Four neutrons in the 0k17/2 shell with a schematic force: bounds on the lowest I = 24 level

Four neutrons occupy one j = 17/2 orbit, a finite basis of 18 states. In MeV,
H = n₀ + n₄ − n₆ − 2 n₈ + 3 n₁₄ − n₁₆,
where n_J counts the pairs of angular momentum J = 0, 2, …, 16. Bound E, the lowest of the two levels with total spin I = 24.

Bounds are rounded outwards (lower ones down, upper ones up), and the certificate's collected terms down. Gaps and percentages come from the printed numbers.

⟨H⟩ depends only on the mean n_J ≥ 0, so minimizing it under any conditions that every state obeys bounds E from below. There are 4·3/2 = 6 pairs, so E ≥ 6·(−2) = −12. Written as a sum over pairs, I² fixes X = 6 n₂ + 20 n₄ + 42 n₆ + 72 n₈ + 110 n₁₀ + 156 n₁₂ + 210 n₁₄ + 272 n₁₆ at I(I + 1) + 4·2·j(j + 1) = 600 + 646 = 1246. These sum rules give −7.93, at n₈ = 1.93 and n₁₆ = 4.07.

The square of the rank-k multipole operator (k = 2, …, 17) can't be negative. Recoupled into pairs, it is G_k = 4 + 2 Σ R_k(J) n_J ≥ 0, with R_k(J) = −18{17/2 17/2 J; 17/2 17/2 k} (a 6j symbol). With v particles unpaired (the seniority), the quasi-spin Casimir gives n₀ = (4 − v)(16 − v)/36. Only v = 4 occurs here, so n₀ = 0.

Of these 17 inequalities the minimum violates one. Each step imposes the violated one that raises the bound most. Bounds come from the unrounded minima.
1. G₄ = 4 + (14212 n₀ + 9229 n₂ + 763 n₄ − 5474 n₆ − 5126 n₈ + 935 n₁₀ + 5489 n₁₂ + 440 n₁₄ − 6256 n₁₆)/7106 is −0.975 there. Imposing G₄ ≥ 0 gives E ≥ −6.95, at n₈ ≈ 1.57, n₁₂ ≈ 0.625 and n₁₆ ≈ 3.81.
Now all 17 hold. For a certificate, subtract the conditions with rounded multipliers, collect terms, and give all 6 pairs the lowest coefficient:
H ≥ H − G₄ − 0.0058 (X − 1246)
≥ 3.226 − 1.000 n₀ − 1.334 n₂ + 0.776 n₄ − 0.474 n₆ − 1.697 n₈ − 0.770 n₁₀ − 1.678 n₁₂ + 1.720 n₁₄ − 1.698 n₁₆
≥ 3.226 − 6·1.698 ≥ −6.97. The unrounded certificate, which isn't printed, proves the stronger −6.95.
Leaving out one group at a time, the linear program falls to −7.93 without the even-rank G_k, and can spare seniority or the odd-rank G_k.

Trial states in this sector bound E from above. One of greatest G₂, with n_J ≈ 0, 0, 0, 0, 0.89, 0.18, 0.88, 1.25, 2.81, gives E ≤ −0.86. The best I = 24 vector in 5 determinants (3 ms), with n_J ≈ 0, 0, 0, 0, 0.76, 0.19, 1.23, 0.98, 2.84, gives E ≤ −1.43. The best vector's excess of 5.54 MeV over −6.97 comes from the certificate's terms (multiplier times value in the unrounded state), led by 3.418·0.976 for n₁₄ (60%), 1·1.99 for G₄ (36%) and 0.928·0.191 for n₁₀ (3%). The other 1% is rounding and smaller terms.

For O of the form a†a†a† (T1) or a†a†a (T2), the three-body terms of O†O + OO† ≥ 0 cancel, which leaves 46 matrix conditions on the n_J, of size ≤ 9. Step 1 violates nine, above all T2 at rank 11/2. That one implies 10 n₀ + 33 n₂ + 55 n₄ + 47 n₆ + 26 n₈ + 21 n₁₀ + 41 n₁₂ + 109 n₁₄ − 49 n₁₆ ≥ 0, where step 1 has −120, and this cut alone gives −3.16. With all 46, a minimum (uncertified) has n_J ≈ 0.00, 0.00, 0.00, 0.00, 1.14, 0.00, 0.94, 0.80, 3.13.
conditions | E ≥ | gap | time
sum rules | −7.93 | 130% | <1 ms
linear program | −6.95 | 110% | 1 ms
+ T1 | −6.95 | 110% | 20 ms
+ T2 | −3.01 | 32% | 80 ms
Gaps to the upper bound are shares of the 5 MeV spread of the pair energies. So −3.01 ≤ E ≤ −1.43 MeV, with the lower bound from the T2 row, whose own certificate isn't printed.

Nearby spins have these numbers of levels, two lower bounds and upper bound.
I | levels | linear program | + T1, T2 | E ≤
20 | 4 | −7.99 | −5.96 | −2.44
21 | 2 | −7.75 | −5.29 | −1.51
22 | 3 | −7.49 | −4.58 | −1.62
23 | 1 | −7.23 | −3.82 | 1.53
24 | 2 | −6.95 | −3.01 | −1.43
25 | 1 | −6.66 | −2.17 | 2.96
26 | 1 | −6.35 | −1.28 | 0.88
28 | 1 | −4.57 | 0.65 | 1.46
A further trial vector, of unrestricted spin, puts the ground state at or below −5.49. Run on all 27 possible spins, listed or not, the linear program leaves I ≤ 26 for it, the least bound among the rest being −4.57 at I = 28. Adding T1 and T2 leaves I ≤ 20, the least bound among the rest being −5.29 at I = 21.